Weighted clusters for the spin-1/2 Heisenberg model on the bilayer square-kagome lattice, J = (1, 1, 1, 1)

Spins 1/2 sit on the infinite bilayer square-kagome lattice. Its 2D cell has twelve sites (A1 to A4, B1 to B8), and B4(0,1) is B4 shifted by (0,1) cells. Each cell's 30 bonds form four symmetry classes:
class 1, J₁ = 1: A1–B1, A1–B2, A1–B4(0,1), A1–B5(0,1), A2–B3, A2–B6(0,1), A2–B7, A2–B8(0,1), A3–B1, A3–B2(−1,0), A3–B4, A3–B5(−1,0), A4–B3(−1,0), A4–B6, A4–B7, A4–B8(−1,0) (in a layer, making separate nets)
class 2, J₂ = 1: B1–B2, B1–B4, B2–B5, B3–B7, B3–B8, B4–B5, B6–B7, B6–B8 (in a layer, making squares)
class 3, J₃ = 1: A1–A2, A3–A4 (rungs, making dimers)
class 4, J₄ = 1: B1–B7, B2–B3, B4–B6, B5–B8 (rungs, making dimers)
H = Σ J Sᵢ·Sⱼ counts each bond once, with ħ = 1. Bound the ground-state energy per site, e.

Bounds are rounded outwards (lower ones down, upper ones up). Unless stated otherwise, gaps and percentages come from the printed numbers.

Let c₁, c₂, c₃, c₄ be the means of ⟨S·S⟩ over each class. Then e = (4/3)c₁ + (2/3)c₂ + (1/6)c₃ + (1/3)c₄. Adding angular momenta shows 4c₁ + c₃ ≥ −7/4 on a five-arm star (A1, A2, B1, B2, B4(0,1), B5(0,1)) and 2c₁ + 2c₂ + c₄ ≥ −7/4 on a five-arm star (B1, A1, A3, B2, B4, B7). Multiplying by 1/6 and 1/3 and summing gives e ≥ −0.8750.

Any state bounds e from above. These repeat a unit along the given cell vectors, perhaps with commuting or disjoint gates on top, so that interval arithmetic can evaluate them on the infinite lattice.
optimized unit | repeated by | e ≤
twelve unentangled spins | (1,0) (0,1) | −0.375 + 10⁻⁶
twelve spins with 30 commuting gates exp(−iθSᶻSᶻ), one a bond, in local axes | (1,0) (0,1) | −0.5103
one 16-site and one 8-site cluster | (1,1) (1,−1) | −0.5754
one 16-site and one 8-site cluster joined by four 4-site gates | (1,1) (1,−1) | −0.5793

For Anderson's cluster bound, spread one cell's total couplings, 16 for c₁, 8 for c₂, 2 for c₃ and 4 for c₄, over the matching terms in a cluster, to make an operator W. Averaged over its symmetry copies, ⟨W⟩ = 12e in the ground state, so e ≥ λ/12 for its lowest eigenvalue λ. The weights can be tuned, and other terms added with weights that cancel over equivalent places, since neither changes that average. These are six of 50 clusters tried with tuned weights, each the best trade-off of bound and simplicity in its size range, except IV, picked as a weaker contrast:
I, a class-1 bond with five of its seven neighbours: A1, B1, B2, A2, B7, B4, A3
II, a class-1 bond with its seven neighbours: A1, B1, B2, A2, B7, B4, A3, B4(0,1), B5(0,1)
III, a class-1 bond with its seven neighbours and two further sites: A1, B1, B2, A2, B7, B4, A3, B4(0,1), B5(0,1), B6, A4
IV, a square with eight of its ten neighbours: B1, B2, B3, B7, B4, B5, B6, B8, A3, A4, A3(1,0), A4(1,0)
V, a class-1 bond with its seven neighbours and four further sites: A1, B1, B2, A2, B7, B4, A3, B4(0,1), B5(0,1), B3, B6, A4, B5
VI, a class-4 bond with its eight neighbours and six further sites: B1, B7, B2, B3, B4, B6, B5, B8, A1, A2, A3, A4, B2(−1,0), B3(−1,0), B4(0,1), B6(0,1)

The table has certified lower bounds on e, with the number of free weights in brackets. The gap is from a row's best bound to the best trial state's energy, relative to that energy's magnitude, 0.5793.
cluster | sites | bonds by class | equal weights | tuned weights | added pair terms | added four-site terms | gap | seconds
I | 7 | 5+2+1+1 | −0.7504 | −0.6670 (5) | −0.6663 (10) | −0.6648 (31) | 15% | 0.1
II | 9 | 7+3+1+1 | −0.7820 | −0.6450 (8) | −0.6431 (17) | −0.6411 (67) | 11% | 2
III | 11 | 9+4+2+2 | −0.7231 | −0.6422 (13) | −0.6373 (31) | not run | 10% | 1
IV | 12 | 8+8+2+4 | −0.8008 | −0.7265 (1) | −0.7209 (2) | −0.6851 (18) | 18% | 1
V | 13 | 10+7+2+3 | −0.7094 | −0.6377 (18) | −0.6319 (54) | not run | 9.1% | 14
VI | 16 | 12+8+2+6 | −0.7845 | −0.6497 (6) | −0.6436 (13) | not run | 11% | 26
On V, tuned weights close 55% of the gap from −0.7094 and added pair terms 4.5%. The 11 sites of III beat the 12 of IV by 0.0478.

Number the sites of III from 1 to 11. Each row's terms share its weight evenly.
for | terms | equal weight | mean in a ground state of that W | tuned weight
c₁ | 1–2 | 16/9 | −0.283 | 4.45
c₁ | 1–3 | 16/9 | −0.375 | 2.97
c₁ | 1–8 | 16/9 | 0.000 | 1.62
c₁ | 1–9 | 16/9 | 0.000 | 1.61
c₁ | 2–7 | 16/9 | −0.195 | 2.96
c₁ | 4–5 | 16/9 | −0.350 | 0.45
c₁ | 5–11 | 16/9 | −0.184 | 0.37
c₁ | 6–7 | 16/9 | −0.258 | 1.45
c₁ | 10–11 | 16/9 | −0.259 | 0.12
c₂ | 2–3 | 2 | 0.008 | 3.87
c₂ | 2–6 | 2 | −0.171 | 3.06
c₂ | 5–10 | 2 | −0.169 | 0.39
c₂ | 8–9 | 2 | −0.750 | 0.68
c₃ | 1–4 | 1 | −0.439 | 1.95
c₃ | 7–11 | 1 | −0.566 | 0.05
c₄ | 2–5 | 2 | −0.482 | 3.94
c₄ | 6–10 | 2 | −0.580 | 0.06
Equal weights let c₂ be −0.750 on 8–9 but 0.008 on the equivalent 2–3. Tuning gives these two terms the weights 0.68 and 3.9, and both means become −0.209 in a mixture of the tuned W's lowest states. For total Sᶻ = 1/2, 3/2, 5/2, 7/2, 9/2, W's lowest levels are −7.7091, −7.7091, −7.5282, −7.0558, −3.7981, and no other sector goes below the least of them. With these rounded weights, interval Cholesky factorization proves W ≥ −7.7092, so e ≥ −0.6425. The table's −0.6422 comes from a separate certificate, with the weights tuned to seven decimals.

That optimum still tells apart operators that the lattice makes equivalent. Added terms equalize the sets (a), (b) and (c) in turn, each the best of up to four tried, using twelve of the 18 further free weights.
set | added terms | mean just before its turn | weight
(a) | S·S on 1–5 | 0.129 | 0.97
(a) | S·S on 2–4 | 0.130 | 0.4
(a) | S·S on 2–11 | 0.121 | −2.38
(a) | S·S on 3–4 | 0.117 | 0.28
(a) | S·S on 4–8 | 0.132 | 0.68
(a) | S·S on 4–9 | 0.132 | 0.68
(a) | S·S on 5–7 | 0.132 | 0.9
(a) | S·S on 6–11 | 0.092 | −0.77
(a) | S·S on 7–10 | 0.093 | −0.76
(b) | S·S on 1–10 | −0.056 | 0.17
(b) | S·S on 3–11 | −0.150 | −0.16
(b) | S·S on 4–6 | −0.099 | −0.01
(c) | S·S on 2–10 | 0.127 | −1.93
(c) | S·S on 3–5 | 0.141 | 0.85
(c) | S·S on 5–6 | 0.149 | 1.08
The 17 earlier weights are now 5.24, 2.92, 1.83, 1.83, 3.24, 0.21, −0.29, 0.87, 0.15, 4.14, 3.69, −0.31, 0.48, 2.23, −0.23, 4.16, −0.16. With this rounding, W ≥ −7.6520, so e ≥ −0.6377, a gain of 0.0048. With unrounded weights, the three steps bring 43%, 20% and 37% of the gain. The table's −0.6373 comes from a separate certificate, with all 31 free weights tuned to seven decimals.

The best lower bound is the table's entry for V with added pair terms, whose certificate isn't printed. So −0.6319 ≤ e ≤ −0.5793, which is 0.2043 to 0.2569 below the unentangled state's −0.375. Diagonalizing 12 sites with periods (1,0) (0,1) gives an uncertified −0.6092.
uncertified mean | optimum of cluster V | best trial state | difference × coefficient in e
c₁ | −0.1910 | −0.1110 | 0.1067
c₂ | −0.1935 | −0.2730 | −0.0530
c₃ | −0.4952 | −0.5910 | −0.0160
c₄ | −0.4966 | −0.4527 | 0.0146
The last column adds up to 0.0523, which differs from cluster V's gap of 0.0526 owing to rounding.

Retuning cluster V, without added terms, at other values of J₃ gives these bounds, beside its uncertified means:
J₃ | e ≥ | c₁ | c₂ | c₃ | c₄
0.25 | −0.5847 | −0.24 | −0.13 | −0.34 | −0.48
0.5 | −0.6002 | −0.23 | −0.15 | −0.40 | −0.49
0.75 | −0.6180 | −0.21 | −0.17 | −0.45 | −0.50
1.25 | −0.6591 | −0.18 | −0.21 | −0.53 | −0.51
1.5 | −0.6818 | −0.17 | −0.23 | −0.56 | −0.51
2 | −0.7306 | −0.14 | −0.26 | −0.61 | −0.50
Used as a trial state at another J₃, the original ground state has energy e + ((1/6)c₃)(J₃ − 1), which can't be below that row's bound. Since e ≤ −0.5793, J₃ = 0.25 gives c₃ ≤ (−0.5847 + 0.5793)/(−0.125) ≤ 0.044.